Exactly solvable pieces for the spin-1/2 Heisenberg model on the Shastry–Sutherland lattice with centred squares, J = (1, 1, 1)

Spins 1/2 sit on the infinite Shastry–Sutherland lattice with centred squares. Its 2D cell has six sites (A1 to A4, B1, B2), and A2(0,−1) is A2 shifted by (0,−1) cells. Each cell's 18 bonds form three symmetry classes:
class 1, J₁ = 1: A1–A2, A1–A2(0,−1), A1–A3, A1–A3(−1,0), A2–A4, A2–A4(−1,0), A3–A4, A3–A4(0,−1) (making a connected net)
class 2, J₂ = 1: A1–A4(−1,0), A2–A3(0,1) (making dimers)
class 3, J₃ = 1: A1–B1, A1–B2, A2–B1(0,1), A2–B2, A3–B1(1,0), A3–B2, A4–B1(1,1), A4–B2 (spokes, making a connected net)
H = Σ J Sᵢ·Sⱼ counts each bond once, with ħ = 1. Bound the ground-state energy per site, e.

Decimal bounds are rounded outwards (lower ones down, upper ones up). Gaps and percentages come from the printed numbers.

Let cₖ be the mean of ⟨S·S⟩ over class k. The classes have 4/3, 1/3 and 4/3 bonds per site, so e = (4/3)c₁ + (1/3)c₂ + (4/3)c₃. An operator inequality on a small piece, averaged over its symmetry copies, constrains c₁, c₂ and c₃ in any state. Minimizing e under such constraints gives a lower bound. A piece's sites are numbered as listed, and a sum of spins shares its letter with its quantum number.

Single bonds allow −3/4 ≤ c₁, c₂, c₃ ≤ 1/4, so e ≥ −9/4, with the optimum c = (−3/4, −3/4, −3/4).

Stars.
(a) On the four-arm star {B1, A1, A2(0,−1), A3(−1,0), A4(−1,−1)}, K = S₂+S₃+S₄+S₅ and T = S₁+K give S₁·K = (1/2)T(T+1) − (1/2)K(K+1) − 3/8, with minimum −3/2 at (K, T) = (2, 3/2) (next −1 at (1, 1/2), then 0 at (0, 1/2)). Its four bonds of class 3 give 4c₃ ≥ −3/2, which the last optimum's −3 violates.
(b) On the seven-arm star {A1, A2, A3, B1, B2, A2(0,−1), A3(−1,0), A4(−1,0)}, K = S₂+…+S₈ and T = S₁+K give S₁·K = (1/2)T(T+1) − (1/2)K(K+1) − 3/8, with minimum −9/4 at (K, T) = (7/2, 3) (next −7/4 at (5/2, 2), then −5/4 at (3/2, 1)). Its bonds 1–2, 1–3, 1–6, 1–7 (class 1), 1–8 (class 2) and 1–4, 1–5 (class 3) give 4c₁ + c₂ + 2c₃ ≥ −9/4, which the last optimum's −21/4 violates.
By (a) and (b), e = (1/6)(4c₃) + (1/3)(4c₁ + c₂ + 2c₃) ≥ −1/4 − 3/4 = −1, now at c = (−5/16, −1/4, −3/8).

Simplices.
(c) On the triangle {A1, A2, A4(−1,0)}, T = S₁+S₂+S₃ gives S₁·S₂ + S₁·S₃ + S₂·S₃ = (1/2)T(T+1) − 9/8, with minimum −3/4 at T = 1/2 (next 3/4 at 3/2). Its bonds 1–2, 2–3 (class 1) and 1–3 (class 2) give 2c₁ + c₂ ≥ −3/4, which the last optimum's −7/8 violates.
(d) The triangle {A1, A2, B2} has the levels of (c). Its bonds 1–2 (class 1) and 1–3, 2–3 (class 3) give c₁ + 2c₃ ≥ −3/4, which the last optimum's −17/16 violates.
By (c) and (d), e = (1/3)(2c₁ + c₂) + (2/3)(c₁ + 2c₃) ≥ −1/4 − 1/2 = −3/4, now at c = (−3/8, 0, −3/16).

Complete multipartite pieces gain nothing, as c = (−1/4, −1/4, −1/4) has the same energy and satisfies the earlier ones and all 4 inequalities kept for these pieces, which aren't listed here.

Pieces with weighted inner bonds.
(e) On the bow tie {B1, A1, A3(−1,0), A2(0,−1), A4(−1,−1)}, K = S₂+S₃, L = S₄+S₅, M = K+L and T = S₁+M give 2S₁·M + S₄·S₅ + S₂·S₃ = T(T+1) − M(M+1) + (1/2)L(L+1) + (1/2)K(K+1) − 9/4, with minimum −5/2 at (K, L, M, T) = (0, 1, 1, 1/2) and (1, 1, 2, 3/2) (next −3/2 at (0, 0, 0, 1/2) and (1, 1, 1, 1/2)), up to swapping like groups of sites. Its bonds 2–3, 4–5 (class 1) and 1–2, 1–3, 1–4, 1–5 (class 3), counted with their weights, give 2c₁ + 8c₃ ≥ −5/2, which the last optimum's −5/2 just meets.
(f) On the 5-site piece {A1, B1, A2, B2, A4(−1,0)}, K = S₄+S₅, L = S₃+K, M = S₂+L and T = S₁+M give 3S₁·M + S₃·K = (3/2)T(T+1) − (3/2)M(M+1) + (1/2)L(L+1) − (1/2)K(K+1) − 3/2, with minimum −4 at (K, L, M, T) = (1, 1/2, 1, 1/2) and (1, 3/2, 2, 3/2) (next −3 at (0, 1/2, 1, 1/2)). Its bonds 1–3, 3–5 (class 1), 1–5 (class 2) and 1–2, 1–4, 3–4 (class 3), counted with their weights, give 4c₁ + 3c₂ + 7c₃ ≥ −4, which the last optimum's −7/2 satisfies.
(g) On the 8-site piece {A1, A4(−1,0), B1, A2(0,−1), A3(−1,0), B2, A2, A3}, K = S₄+S₅, L = S₃+K, M = S₇+S₈, N = S₆+M, P = S₂+L+N and T = S₁+P give 3S₁·P + S₆·M + S₃·K = (3/2)T(T+1) − (3/2)P(P+1) + (1/2)N(N+1) − (1/2)M(M+1) + (1/2)L(L+1) − (1/2)K(K+1) − 15/8, with minimum −23/4 at (K, L, M, N, P, T) = (1, 1/2, 1, 1/2, 3/2, 1), (1, 1/2, 1, 3/2, 5/2, 2) and (1, 3/2, 1, 3/2, 7/2, 3) (next −19/4 at (0, 1/2, 1, 1/2, 3/2, 1) and (0, 1/2, 1, 3/2, 5/2, 2)), up to swapping like groups of sites. Its four class-1, one class-2 and six class-3 bonds, counted with their weights, give 12c₁ + 3c₂ + 10c₃ ≥ −23/4, which the last optimum's −25/4 violates.
By (e), (f) and (g), e = (8/261)(2c₁ + 8c₃) + (2/261)(4c₁ + 3c₂ + 7c₃) + (3/29)(12c₁ + 3c₂ + 10c₃) ≥ −20/261 − 8/261 − 69/116 = −733/1044, now at c = (−13/116, −181/348, −33/116).

Trial states give upper bounds.
Point the spins in a plane, with A1 at 0°, A2 at 90°, A3 at 90°, A4 at 0°, B1 at 135°, B2 at 225°, and turn them by 180° and 180° per cell along the two axes. Then c₁ = (1/4)cos 90°, c₂ = (1/4)cos 180° and c₃ = (1/4)cos 135°, so e ≤ −0.3190.
Put A2 and A3 down and A1, A4, B1 and B2 up in every cell. Then 8 of 8, 0 of 2 and 4 of 8 bonds are antiparallel, so c = (−1/4, 1/4, 0) and e ≤ −1/4 = −0.25.
On each antiparallel bond, with i up and j down, now apply exp(−2iθ SˣᵢSʸⱼ), and write s = sin θ, u = cos θ. These gates commute, and a partner of spin S shortens a site's mean spin by u^(2S). Summing 2S over a site's partners gives m = 4 (A1, A4), 6 (A2, A3) and 2 (B1, B2). With g = uᵐ⁻¹, a gated bond's ⟨S·S⟩ is multiplied by gᵢgⱼ + s(gᵢ + gⱼ), and any other's by u^(2S) for each partner that its ends don't share:
  c₁ = −(1/4)u⁸ − (1/4)su³ − (1/4)su⁵
  c₂ = (1/8)u⁴ + (1/8)u⁸
  c₃ = (1/8)u² − (1/8)u⁶ − (1/8)su − (1/8)su⁵
At s = 0.28, c ≈ (−0.29936, 0.19634, −0.04478) and e ≤ −0.3934.
Or isolate the bond {A1, B1} and the braced square {A4, B2, A2, A3}, repeated in every cell. Rotation-averaged ground states make all other bonds vanish. On {A4, B2, A2, A3}, K = S₃+S₄ and T = S₁+S₂+K give S₁·S₂ + S₁·K + S₂·K = (1/2)T(T+1) − (1/2)K(K+1) − 3/4, with minimum −7/4 at (K, T) = (1, 0). So e ≤ (−3/4 − 7/4)/6 = −5/12 < −0.4166.

Each row keeps the pieces above it, except in the last column. Gaps run from the exact fractions above to the −5/12 of the product of pieces, relative to its magnitude.
pieces added | inequalities kept for these pieces (the strongest for each left side) | e ≥ | gap | e ≥ from these and single bonds
single bonds | 6 | −2.2500 | 440% | −2.2500
stars | 16 | −1.0000 | 140% | −1.0000
simplices | 2 | −0.7500 | 80% | −0.7500
complete multipartite pieces | 4 | −0.7500 | 80% | −0.9167
pieces with weighted inner bonds | 105 | −0.7022 | 69% | −0.7022
The last column also rests on:
  4c₁ + 4c₃ ≥ −2, from equal weights on the square pyramid {B1, A1, A4(−1,−1), A2(0,−1), A3(−1,0)}
  for complete multipartite pieces, e = (1/3)c₂ + (1/3)(4c₁ + 4c₃) ≥ −1/4 − 2/3 = −11/12
Of the inequalities kept in all rows together, 119 aren't printed above, as no bound in the table needs them.

So −0.7022 ≤ e ≤ −0.4166. With e ≤ −5/12, single bonds and the lettered inequalities force c₁ ≥ −0.500; −0.375 ≤ c₃ ≤ 0.125.

Varying J₂ alone also uses:
  8c₁ + c₂ + 6c₃ ≥ −13/4, from weights 2 (1–2, 1–3, 1–4, 1–5, 1–6, 1–7) and 1 (2–3, 4–5, 6–7) on the three-triangle windmill {A1, A2, B2, A3, A2(0,−1), B1, A3(−1,0)}
  12c₁ + 10c₃ ≥ −5, from weights 3 (1–2, 1–3, 1–4, 1–5, 1–6, 1–7) and 1 (2–3, 2–4, 5–6, 5–7) on the 7-site piece {A1, B1, A2(0,−1), A3(−1,0), B2, A2, A3}
The bound is then a broken line:
J₂ | optimal c | e ≥
0 to 6/13 | (−15/76, −7/76, −5/19) | −35/57 − (7/228)J₂
6/13 to 18/19 | (−3/20, −2/5, −11/40) | −17/30 − (2/15)J₂
18/19 to 15/11 | (−13/116, −181/348, −33/116) | −46/87 − (181/1044)J₂
15/11 to 2 | (−7/62, −65/124, −35/124) | −49/93 − (65/372)J₂